Stability against breakup of t K⁺ d̄ d̄

Four point charges move in continuous three-dimensional space, with H = Σ pᵢ²/2mᵢ + Σᵢ<ⱼ qᵢqⱼ/rᵢⱼ and ħ = 1. Particles 1 to 4 are t, d̄, d̄, K⁺, with charges +1, −1, −1, +1 and masses 26.58, 17.75, 17.75, 4.672 in muon masses, so that energies are in muonic hartree. Only Coulomb forces act, and nothing decays. E is the bottom of the spectrum, at zero total momentum, with identical particles symmetric in space. Labels such as 12 name groups of particles. Is there a bound state, and by how much?

All bounds are rounded outwards (lower ones down, upper ones up), with T and the required −V rounded up. Percentages come from the printed numbers and, except the first trial function's, are rounded down.

By the HVZ theorem the continuum starts at the lowest breakup into two fragments. A trial energy proves binding only against lower bounds on those. A fragment with no attraction counts as 0, and a pair with attraction −g/r and ν = 1/mᵢ + 1/mⱼ has −g²/(2ν). Triples are bounded below by a verified local energy (Barta) or by their pairs. Upper bounds come from Gaussians or from their own breakups. Rounded outwards:
12 (t d̄), 13: g = 1, ν = 1/26.58 + 1/17.75, energy [−5.3214, −5.3213]
24 (d̄ K⁺), 34: g = 1, ν = 1/17.75 + 1/4.672, energy [−1.8493, −1.8492]
123 (t d̄ d̄): [−5.5945, −5.5639], at least 4.5% below its pair 12
124 (t d̄ K⁺), 134: [−5.3278, −5.3213], not shown to be below its pair 12
234 (d̄ d̄ K⁺): [−1.9935, −1.9856], at least 7.3% below its pair 24

The breakups, up to symmetry, are:
fragments | their charges | energy
12 + 34 | 0, 0 | [−7.1707, −7.1705]
123 + 4 | −1, +1 | [−5.5945, −5.5639]
124 + 3 | +1, −1 | [−5.3278, −5.3213]
234 + 1 | −1, +1 | [−1.9935, −1.9856]
14 + 23 | +2, −2 | 0
The lowest is 12 + 34.

A first trial function is exp(−Σ aᵢⱼrᵢⱼ²), with a₁₂ = a₁₃ = 14, a₂₄ = a₃₄ = 1.7 and the rest zero. Its kinetic energy is (3/2)Σaν ≈ (3/2)(2 × 14 × 0.09396 + 2 × 1.7 × 0.2704) ≈ 5.33. Each ⟨1/r⟩ is √(8/(πΩ)), where Ω is the pair's resistance in a network of conductances aᵢⱼ: Ω₁₂ = Ω₁₃ = 0.06756, Ω₁₄ = 0.3298, Ω₂₃ = 0.1274, Ω₂₄ = Ω₃₄ = 0.3260. The potential energy is −2 × 6.139 + 2.779 + 4.471 − 2 × 2.795 ≈ −10.62. The total, about −5.29, is 26% short of −7.1707.

Sums of such Gaussians, symmetrized and with every aᵢⱼ locally optimized as a random search adds terms, under a growing cap on their widths, give in ball arithmetic the upper bounds U. Margins are relative, and rounded down.
Gaussians | U | margin below −7.1707 | seconds
1 | −6.19 | −13.7% | 0.04
3 | −7.02 | −2.11% | 0.2
8 | −7.29 | 1.66% | 0.5
20 | −7.4098 | 3.33% | 2.0
60 | −7.4322 | 3.64% | 5.6
200 | −7.4339 | 3.67% | 21

U first passes −7.1707 with eight Gaussians. The system is bound, by at least 0.263. A separate splitting of H into triples gives E ≥ −8.352, so the binding energy is at most 1.19.

In the last trial state (⟨1/r⟩ is rounded so as to raise the energy, and ⟨r⟩ is uncertified):
pairs | qᵢqⱼ | ⟨1/r⟩ | ⟨r⟩ | ⟨r⟩ of the pair alone
12, 13 | −1 | 7.3353 | 0.250 | 0.141
14 | +1 | 2.6424 | 0.507 | –
23 | +1 | 3.4931 | 0.383 | –
24, 34 | −1 | 3.1663 | 0.462 | 0.406
Its potential energy is thus V ≤ −14.867, and its kinetic energy is found to be T ≤ 58.840/m₁ + 33.197/m₂ + 33.197/m₃ + 6.9138/m₄. For other masses the same state, best dilated, gives E ≤ −V²/(4T). That proves binding if it's below each breakup whose fragments don't have opposite charges, since a 1/r tail binds any that do. For example:
change | T | E ≤ | those breakups ≥ | verdict
m₁ × 0.8 | 7.9875 | −6.917 | −6.687 (12 + 34) | bound
m₁ × 1.25 | 6.9913 | −7.903 | −7.634 (12 + 34) | bound
m₂ × 0.8 | 7.9017 | −6.993 | −7.080 (13 + 24) | undecided
m₂ × 1.25 | 7.0600 | −7.826 | −7.896 (12 + 34) | undecided
m₄ × 0.8 | 7.8040 | −7.080 | −6.866 (12 + 34) | bound
m₄ × 1.25 | 7.1381 | −7.741 | −7.519 (12 + 34) | bound
m₂ and m₃ × 0.8 | 8.3692 | −6.602 | −6.386 (12 + 34) | bound
m₂ and m₃ × 1.25 | 6.6860 | −8.264 | −7.977 (12 + 34) | bound
At the original masses it's enough that −V ≥ 14.603 > √(4 × 7.4341 × 7.1707). The repulsions add up to at most 6.136 and can only raise thresholds, so they could all be 4.3% stronger.

Suppose that only one level of the trial state's symmetry lay below ρ = −7.1707, which isn't proved. With the state's variance of 1.13 and ρ − U ≥ 0.263, Temple's inequality would give E ≥ −7.433928 − 1.13/0.263 ≥ −11.74, no better than −8.352. A further calculation, which weights the residual by the inverse kinetic energy (Lehmann and Goerisch), would give −7.43817. Without the hypothesis, this shows only that some level lies between that value and ρ.